Chiral Rabi model with a Stark term: seventh level of a sector

A doublet (σz = ±1, σ₊ = σ₋† = |↑⟩⟨↓|) couples to untruncated oscillators a and b. In units of a's quantum,
H = a†a + 0.5b†b + σz + 0.25σz a†a + 0.6(aσ₊ + a†σ₋) + 0.6(b†σ₊ + bσ₋).
Enclose the seventh-lowest eigenvalue E among the states that H connects to |0,0,↓⟩ (no quanta in a, none in b).

Bounds are rounded outwards (lower ones down, upper ones up). Gaps come from the printed numbers.

aσ₊ annihilates |0,0,↓⟩, and b†σ₊ and a†σ₋ alternately generate |0,0,↓⟩, |0,1,↑⟩, |1,1,↓⟩, |1,2,↑⟩, |2,2,↓⟩, …. In this chain d(n) = ⟨n|H|n⟩ and β(n) = ⟨n−1|H|n⟩², counting sites from 0.
|j,j,↓⟩: d(2j) = j + 0.5j − 1 − 0.25j = 1.25j − 1, β(2j) = 0.36j.
|j,j+1,↑⟩: d(2j+1) = j + 0.5(j+1) + 1 + 0.25j = 1.75j + 1.5, β(2j+1) = 0.36(j+1).
Thus d = −1, 1.5, 0.25, 3.25, 1.5, 5, 2.75, 6.75, … and β = 0, 0.36, 0.36, 0.72, 0.72, 1.08, 1.08, 1.44, ….

For any weight q > 0, a link can lower the energy by at most qψ(n)² + (β/q)ψ(n−1)², by a completed square. So H ≥ diag R, with R(n) = d(n) − q(n) − β(n+1)/q(n+1) and q(0) = 0. For the tail, q(2j) = 0.2j and q(2j+1) = 0.75(j+1) give
R(2j) = 1.25j − 1 − 0.2j − 0.48 = 1.05j − 1.48,
R(2j+1) = 1.75j + 1.5 − 0.75(j+1) − 1.8 = j − 1.05.
Beyond site 11, R(n) ≥ R(12) = 4.82 ≥ x = 3.731, so there the pivots of H − x, eliminated inwards by p(n) = d(n) − x − β(n+1)/p(n+1), are at least q(n). From q(12) = 1.2, rounding down:
p(11): 6.519 − 2.16/1.2 → 4.719
p(10): 1.519 − 2.16/4.719 → 1.061
p(9): 4.769 − 1.8/1.061 → 3.072
p(8): 0.269 − 1.8/3.072 → −0.317
p(7): 3.019 + 1.44/0.317 → 7.561
p(6): −0.981 − 1.44/7.561 → −1.172
p(5): 1.269 + 1.08/1.172 → 2.19
p(4): −2.231 − 1.08/2.19 → −2.725
p(3): −0.481 + 0.72/2.725 → −0.217
p(2): −3.481 + 0.72/0.217 → −0.164
p(1): −2.231 + 0.36/0.164 → −0.036
p(0): −4.731 + 0.36/0.036 → 5.269
With six negative pivots, Sylvester's law of inertia allows at most six levels below x, so E ≥ 3.731.

Cutting the chain after site 11 can only raise each level (Ritz). At x = 3.733, rounding up:
p(11): 6.517 → 6.517
p(10): 1.517 − 2.16/6.517 → 1.186
p(9): 4.767 − 1.8/1.186 → 3.25
p(8): 0.267 − 1.8/3.25 → −0.286
p(7): 3.017 + 1.44/0.286 → 8.052
p(6): −0.983 − 1.44/8.052 → −1.161
p(5): 1.267 + 1.08/1.161 → 2.198
p(4): −2.233 − 1.08/2.198 → −2.724
p(3): −0.483 + 0.72/2.724 → −0.218
p(2): −3.483 + 0.72/0.218 → −0.18
p(1): −2.233 + 0.36/0.18 → −0.233
p(0): −4.733 + 0.36/0.233 → −3.187
Seven are negative, so E < 3.733.

Likewise, with more digits and enough sites to converge, for levels 1 to 8:
level | uncoupled | lower | upper
1 | −1 | −1.1526 | −1.1525
2 | 0.25 | −0.1681 | −0.1680
3 | 1.5 | 0.9339 | 0.9340
4 | 1.5 | 1.8160 | 1.8161
5 | 2.75 | 2.0955 | 2.0956
6 | 3.25 | 3.2666 | 3.2667
7 | 4 | 3.7315 | 3.7316
8 | 5 | 4.4625 | 4.4626
Levels 4 and 5 stay at least 0.279 apart.

Levels 6 to 8 have the mean spacing D ≈ 0.598. Each row is a separate certificate, whose pivots keep more digits than the worked ones.
last site kept | lower (pivots) | upper (chain cut there) | gap/D | time
6 | 1.95 (tail) | 5.66 | 6.2 | 4 ms
7 | 2.72 (tail) | 5.56 | 4.7 | 2 ms
9 | 3.7313 | 3.7331 | 0.0030 | 3 ms
11 | 3.73148 | 3.73166 | 3.0e-4 | 3 ms
13 | 3.7315891 | 3.7315921 | 5.0e-6 | 3 ms
15 | 3.731591100 | 3.731591118 | 3.0e-8 | 3 ms
(tail): set by the least R further out.

The uncertified eigenvector's largest weights are 82.2% on |1,2,↑⟩, 8.0% on |2,2,↓⟩ and 5.4% on |1,1,↓⟩, with ⟨a†a⟩ ≈ 1.15, ⟨b†b⟩ ≈ 1.99 and ⟨σz⟩ ≈ 0.691.